Moment hierarchy for the spin-2 Heisenberg model on the square-kagome lattice, J = (0.8, 1)

Spins 2 sit on the infinite square-kagome lattice (corner-sharing triangles around squares and octagons). Its 2D cell has six sites (A1, A2, B1 to B4), and B2(0,1) is B2 shifted by (0,1) cells. Each cell's twelve bonds form two symmetry classes:
class 1, J₁ = 0.8: A1–B1, A1–B2(0,1), A1–B3, A1–B4(0,1), A2–B1(−1,0), A2–B2(−1,0), A2–B3, A2–B4 (making a connected net)
class 2, J₂ = 1: B1–B2, B1–B3, B2–B4, B3–B4 (making squares)
H = Σ J Sᵢ·Sⱼ counts each bond once, with ħ = 1. Bound the ground-state energy per site, e.

Bounds and proved ranges are rounded outwards (lower ends down, upper ends up), and a tiny safety margin can shift even round values. Gaps and percentages come from the printed numbers.

Let c₁, c₂ be the means of ⟨S·S⟩ over each class. Then e = (16/15)c₁ + (2/3)c₂. Adding angular momenta shows 2c₂ ≥ −10 on a two-arm star (B1, B2, B3) and 2c₁ + c₂ ≥ −9 on a triangle (A1, B1, B3). Multiplying by 1/15 and 8/15 and summing gives e ≥ −5.4667.

Any state bounds e from above. These repeat a unit along the given cell vectors, perhaps with commuting or disjoint gates on top, so that interval arithmetic can evaluate them on the infinite lattice.
optimized unit | repeated by | e ≤
six unentangled spins | (1,0) (0,1) | −3.52 + 10⁻⁶
six spins with 12 commuting gates exp(−iθSᶻSᶻ), one a bond, in local axes | (1,0) (0,1) | −3.9725
two 6-site clusters | (1,0) (0,2) | −4.0732
two 6-site clusters joined by four 2-site gates | (1,0) (0,2) | −4.1350

The matrix ⟨P†Q⟩ over any list of operators is positive semidefinite in every state. A ground state averaged over symmetries keeps its energy, so entries can be equated under translations and 8 point operations, and many vanish or coincide by spin symmetries and time reversal. Optimizing over the remaining entries, or moments, is a semidefinite program, whose dual certificate is verified in interval arithmetic. Lists are centred on A1 and B1, with 1 included, and reach is the sum of an operator's sites' distances from the centre, in bonds. For example, with A1, B1, B3 as sites 0 to 2, the matrix's real part, summed over components, includes
P \ Q | S₀ | S₁ | S₂ | iS₀×S₁ | iS₀×S₂
S₀ | 6 | c₁ | c₁ | −c₁ | −c₁
S₁ | c₁ | 6 | c₂ | c₁ | 0
S₂ | c₁ | c₂ | 6 | 0 | c₁
iS₀×S₁ | −c₁ | c₁ | 0 | 36 − c₁ − ⟨(S₀·S₁)²⟩ | 6c₂ − Re⟨(S₀·S₁)(S₀·S₂)⟩
iS₀×S₂ | −c₁ | 0 | c₁ | 6c₂ − Re⟨(S₀·S₁)(S₀·S₂)⟩ | 36 − c₁ − ⟨(S₀·S₂)²⟩

rung | operators added (how many at each centre) | moments | e ≥ | relative gap to −4.1350 | uncertified c₁, c₂ | seconds
1 | Sᵢ to reach 1 (5+5) | 7 | −5.2801 | 28% | −2.40, −4.08 | <0.1
2 | Sᵢ to reach 4 (41+41) | 72 | −5.2801 | 28% | −2.40, −4.08 | <0.1
3 | Sᵢ·Sⱼ on bonds to reach 6 (36+38) | 189 | −5.2801 | 28% | −2.40, −4.08 | <0.1
4 | Sᵢ×Sⱼ on bonds to reach 6 (36+38) | 404 | −4.5629 | 10% | −2.23, −3.27 | 0.4
5 | rank-2 SᵢSⱼ on bonds to reach 6 (36+38) | 404 | −4.5629 | 10% | −2.23, −3.27 | 0.5
6 | products of spins two steps apart to reach 3 (60+63) | 1032 | −4.5420 | 9.8% | −2.25, −3.22 | 2
7 | three-spin products to reach 2 (24+24) | 1328 | −4.4224 | 7.0% | −2.12, −3.24 | 2
8 | Sᵢ×Sⱼ on bonds to reach 9 (94+94); products of spins two steps apart to reach 6 (222+213); three-spin products to reach 6 (184+168) | 6874 | −4.3918 | 6.2% | −2.07, −3.28 | 110
Rank 2 is the symmetric traceless part of the tensor product, and pairs two steps apart get all three products. Three-spin products live on connected triples, as Sᵢ(Sⱼ·Sₖ) and Sᵢ·(Sⱼ×Sₖ).

Starting from rung 7's −4.4224, each group of operators is either dropped or extended by one shell, and the extensions' gains were used to choose rung 8:
operators | e ≥ if dropped | next reach (how many) | moments | e ≥ if extended
Sᵢ | −4.4865 | 5 (61+59) | 1567 | −4.4222
Sᵢ·Sⱼ on bonds | −4.4580 | 7 (56+58) | 1461 | −4.4222
Sᵢ×Sⱼ on bonds | −4.5220 | 7 (56+58) | 1594 | −4.4204
rank-2 SᵢSⱼ on bonds | −4.4224 | 7 (56+58) | 1727 | −4.4224
products of spins two steps apart | −4.4364 | 4 (108+102) | 1782 | −4.4172
three-spin products | −4.5420 | 3 (56+56) | 1673 | −4.4033
Dropping three-spin products costs most, 0.1196 or 42% of that rung's gap. Of the extensions that were run, that of three-spin products gains most, 0.0191 or 6.6% of that rung's gap.

Rung 8 raises the −5.4667 worked out above to −4.3918, with a separate certificate that isn't printed. So −4.3918 ≤ e ≤ −4.1350, which is 0.6150 to 0.8718 below the unentangled state's −3.52. Minimizing and maximizing a mean under rung 7 and e ≤ −4.1350 bounds it too.
symmetry-averaged mean | rung 8, uncertified | best trial state | proved range
c₁ | −2.069 | −1.699 | −2.974 to −1.065
c₂ | −3.277 | −3.484 | −4.499 to −1.445
S·S on A1–B2 (2 steps) | 0.743 | not run | −2.106 to 2.317
S·S on A1–A2 (2 steps) | 1.087 | not run | −1.587 to 3.984
S·S on A1–B1(−1,0) (3 steps) | −0.463 | not run | −3.985 to 3.556
S·S on A1–A1(0,1) (3 steps) | −1.873 | not run | ≥ −5.448
S·S on A1–A1(1,0) (4 steps) | 0.359 | not run | not run

At other values of J₁, rung 7 and a state with commuting gates, its repeating unit and angles chosen afresh for each row, give these bounds, beside the rung's uncertified means:
J₁ | e ≥ | e ≤ | relative gap | c₁ | c₂ | S·S on A1–B2
0.2 | −3.3828 | −3.0756 | 10% | −0.41 | −4.91 | 0.35
0.4 | −3.5678 | −3.2503 | 9.8% | −1.00 | −4.55 | 0.64
0.6 | −3.9192 | −3.5496 | 10% | −1.63 | −3.93 | 0.81
1 | −5.0383 | −4.5155 | 12% | −2.48 | −2.60 | 0.86
1.2 | −5.7396 | −5.1763 | 11% | −2.77 | −1.96 | 0.68
1.6 | −7.3709 | −6.8543 | 7.5% | −3.35 | −0.34 | 0.17